Lowest level of a decomino with hard, free and attractive walls

· A B C
D E F G
H I J ·

In the union of these 10 unit squares, a particle has the energy ∫|∇ψ|² + ∮αψ², so that ∂ψ/∂n + αψ = 0 on the boundary. Here α = −2 along the left of DH and the bottom of G; α = 0 (free, or Neumann) along the bottom of HIJ, the top of D and the right of J; and α = ∞ (hard, ψ = 0) on every other wall. Bound the lowest eigenvalue λ, in the continuum, and decide its sign. Also bound s = ∫ψ² over the walls with α = −2, for the normalized ground state.

Bounds are rounded outwards (lower ones down, upper ones up). Gaps and the bounds on s come from the printed numbers.

Along a straight run of squares, the energy per unit probability is at least the lowest level of an interval with the same length and end coefficients.

direction | runs | length | α at the ends | level ≥
along x | ABC | 3 | ∞, ∞ | 1.096
along x | DEFG | 4 | −2, ∞ | −4.000
along x | HIJ | 3 | −2, 0 | −4.001
along y | AEI, BFJ | 3 | 0, ∞ | 0.274
along y | CG | 2 | −2, ∞ | −3.995
along y | DH | 2 | 0, 0 | 0

No square's two runs are cheaper than G's, so slicing gives λ ≥ −7.995.

From above, try a piecewise bilinear ψ with these corner values:

 ·  0  0  0  0
17  0  0  0  0
17  2  0  0  0
17  2  0  0  ·

Summed over A to J, ∫|∇ψ|² = (0 + 0 + 0 + 1546 + 16 + 0 + 0 + 1350 + 24 + 0)/6 = 1468/3 and ∫ψ² = (0 + 0 + 0 + 3688 + 16 + 0 + 0 + 3924 + 48 + 0)/36 = 1919/9. The integral of ψ² is 578 where α = −2. So λ ≤ −6000/1919 ≤ −3.126.

Hersch's method gives each shared edge its own number p, and adds p∫ψ² over that edge to the energy on one side and −p∫ψ² on the other, which changes nothing in total. Each square then separates into intervals with these Robin coefficients at their ends (α at walls), and λ is at least the lowest square's level. The table gives each interval's two coefficients and its ground state, with rounded constants and coordinates measured within the square, and adds up the exact levels, each rounded down.

square | x ends: ground state | y ends: ground state | level ≥
A | (∞, 2.49): sin(2.38x) | (−3.11, ∞): sinh(3.10(1−y)) | 5.659 − 9.594 = −3.935
B | (−2.49, 2.26): cosh(2.49(1−x) + 1.5) | (−0.12, ∞): sin(1.49(1−y)) | −6.209 + 2.221 = −3.988
C | (−2.26, ∞): sinh(2.21(1−x)) | (−0.69, ∞): sin(0.935(1−y)) | −4.866 + 0.874 = −3.992
D | (−2, 2.35): sinh(1.99(1−x) + 1.3) | (−0.01, 0): cosh(0.100(1−y)) | −3.976 − 0.011 = −3.987
E | (−2.35, 1.85): cosh(2.36(1−x) + 1.1) | (0.09, 3.11): sin(1.26(1−y) + 0.38) | −5.547 + 1.582 = −3.965
F | (−1.85, 0.95): cosh(1.88(1−x) + 0.56) | (−0.47, 0.12): cosh(0.677(1−y) + 0.18) | −3.530 − 0.459 = −3.989
G | (−0.95, ∞): sin(0.385(1−x)) | (−2, 0.69): cosh(2.03(1−y) + 0.35) | 0.148 − 4.138 = −3.990
H | (−2, 1.97): cosh(2.00(1−x) + 2.4) | (0, 0.01): cos(0.0998y) | −4.003 + 0.009 = −3.994
I | (−1.97, 2.03): sinh(1.97(1−x) + 2.1) | (0, −0.09): cosh(0.305y) | −3.877 − 0.093 = −3.970
J | (−2.03, 0): cosh(2.09(1−x)) | (0, 0.47): cos(0.636y) | −4.380 + 0.404 = −3.976

Hence λ ≥ −3.994, set by H. Subdividing tightens this. Each row below uses the optimal p on its grid for the lower bound, and Rayleigh–Ritz with piecewise biquadratic functions for the upper one. The best trial state's kinetic energy is 4.12. Graded parts grow as 1:3:5:… from both ends.

parts per side | numbers p | functions | lower | upper | gap/kinetic energy | time
1 | 13 | 42 | −3.989 | −3.890 | 2.4% | 9 ms
2 equal | 66 | 164 | −3.985 | −3.956 | 0.70% | 20 ms
4 graded | 292 | 648 | −3.980 | −3.966 | 0.34% | 50 ms
8 graded | 1224 | 2576 | −3.9753 | −3.9700 | 0.13% | 0.1 s
16 graded | 5008 | 10272 | −3.9733 | −3.9710 | 0.056% | 0.7 s

The attraction pulls λ below zero, which the bilinear trial state is the first to prove.

If α = −2 is changed to β, the old ground state shows that the new level is at most −3.9710 + (β + 2)s.

β | lower | upper | hence
−3 | −8.9949 | −8.9939 | s ≤ 5.03
−2.2 | −4.8209 | −4.8184 | s ≤ 4.25
−1.8 | −3.2047 | −3.2006 | s ≥ 3.83
−1 | −0.8946 | −0.8860 | s ≥ 3.07

The best biquadratic trial state has s = 4.04, with 100.0% along the left of DH and <0.1% along the bottom of G.